Intensity-dependent Rabi model with a Stark term: lowest level of a sector

A doublet (σz = ±1, σ₊ = σ₋† = |↑⟩⟨↓|) couples to an untruncated oscillator a. In units of a's quantum,
H = a†a + 0.1σz − 0.1σz a†a + 0.25(a√(a†a) + √(a†a)a†)(σ₊ + σ₋).
Enclose the lowest energy E among the states that H connects to |0,↓⟩ (no quanta).

Bounds are rounded outwards (lower ones down, upper ones up). Gaps, misses and percentage errors come from the printed numbers.

a√(a†a)σ₊ annihilates |0,↓⟩, and √(a†a)a†σ₊ and √(a†a)a†σ₋ alternately generate |0,↓⟩, |1,↑⟩, |2,↓⟩, |3,↑⟩, |4,↓⟩, …. In this chain d(n) = ⟨n|H|n⟩ and β(n) = ⟨n−1|H|n⟩², counting sites from 0.
|2j,↓⟩: d(2j) = 2j − 0.1 + 0.1(2j) = 2.2j − 0.1, β(2j) = 0.0625(2j)².
|2j+1,↑⟩: d(2j+1) = (2j+1) + 0.1 − 0.1(2j+1) = 1.8j + 1, β(2j+1) = 0.0625(2j+1)².
Thus d = −0.1, 1, 2.1, 2.8, 4.3, 4.6, 6.5, 6.4, … and β = 0, 0.0625, 0.25, 0.5625, 1, 1.5625, 2.25, 3.0625, ….

For any weight q > 0, a link can lower the energy by at most qψ(n)² + (β/q)ψ(n−1)², by a completed square. So H ≥ diag R, with R(n) = d(n) − q(n) − β(n+1)/q(n+1) and q(0) = 0. The weights q(2j) = 0.625(2j) and q(2j+1) = 0.625(2j+1) give
R(2j) = 2.2j − 0.1 − 0.625(2j) − 0.1(2j+1) = 0.75j − 0.2,
R(2j+1) = 1.8j + 1 − 0.625(2j+1) − 0.1(2j+2) = 0.35j + 0.175.
So R = −0.2, 0.175, 0.55, 0.525, 1.3, … and E ≥ R(0) = −0.2.

Now keep sites 0 to 3 exact. Beyond site 3, R(n) ≥ R(5) = 0.875 ≥ x = −0.1604, so there the pivots of H − x, eliminated inwards by p(n) = d(n) − x − β(n+1)/p(n+1), are at least q(n). From q(4) = 2.5, rounding down:
p(3): 2.9604 − 1/2.5 → 2.5604
p(2): 2.2604 − 0.5625/2.5604 → 2.0407
p(1): 1.1604 − 0.25/2.0407 → 1.0378
p(0): 0.0604 − 0.0625/1.0378 → 0.0001
All are positive, so E ≥ −0.1604. The state ψ = (50, −12, 3, −1) has Σψ² = 2654 and Σdψ² = −250 + 144 + 18.9 + 2.8 = −84.3, and the links subtract 2(600√0.0625 + 36√0.25 + 3√0.5625) ≥ 340.5, so ⟨H⟩ ≤ (−84.3 − 340.5)/2654 ≤ −0.16.

The coupling lowers the level by S = d(0) − E ≈ 0.0602. Each row is a separate certificate, whose pivots keep more digits than the worked ones.
last site kept | lower (pivots) | upper (chain cut there) | gap/S | time
1 | −0.165 | −0.154 | 0.18 | 3 ms
2 | −0.16051 | −0.15958 | 0.015 | 3 ms
3 | −0.160229 | −0.160132 | 0.0016 | 4 ms
4 | −0.1601897 | −0.1601827 | 1.2e-4 | 4 ms
5 | −0.16018779 | −0.16018708 | 1.2e-5 | 4 ms
6 | −0.160187501 | −0.160187453 | 8.0e-7 | 4 ms

The bound −0.2 misses by 66% of S, of which 58% is ⟨R⟩ − R(0) and 42% the dropped squares. Uncertified, ⟨a†a⟩ ≈ 0.0619 and ⟨σz⟩ ≈ −0.890.

Second-order perturbation theory about site 0 gives −0.1 − 0.0625/1.1 ≈ −0.156818, which is too high by 5.6% of S. Fourth order adds (0.0625/1.1²)(0.0625/1.1 − 0.25/2.2) ≈ −0.002935, and the sum, −0.159753, is too high by 0.72% of S. Without the odd links (rotating-wave approximation) the lowest level is the unpaired |0,↓⟩, at −0.1, which is too high by 100% of S.

With the couplings scaled by λ, new round weights, and the miss and S taken from each row's upper bound:
λ | bound from the least R | E | its miss/S
0.25 | −0.10625 | [−0.10357, −0.10356] | 76%
0.5 | −0.1250 | [−0.1144, −0.1143] | 75%
1.5 | −0.3250 | [−0.2494, −0.2493] | 51%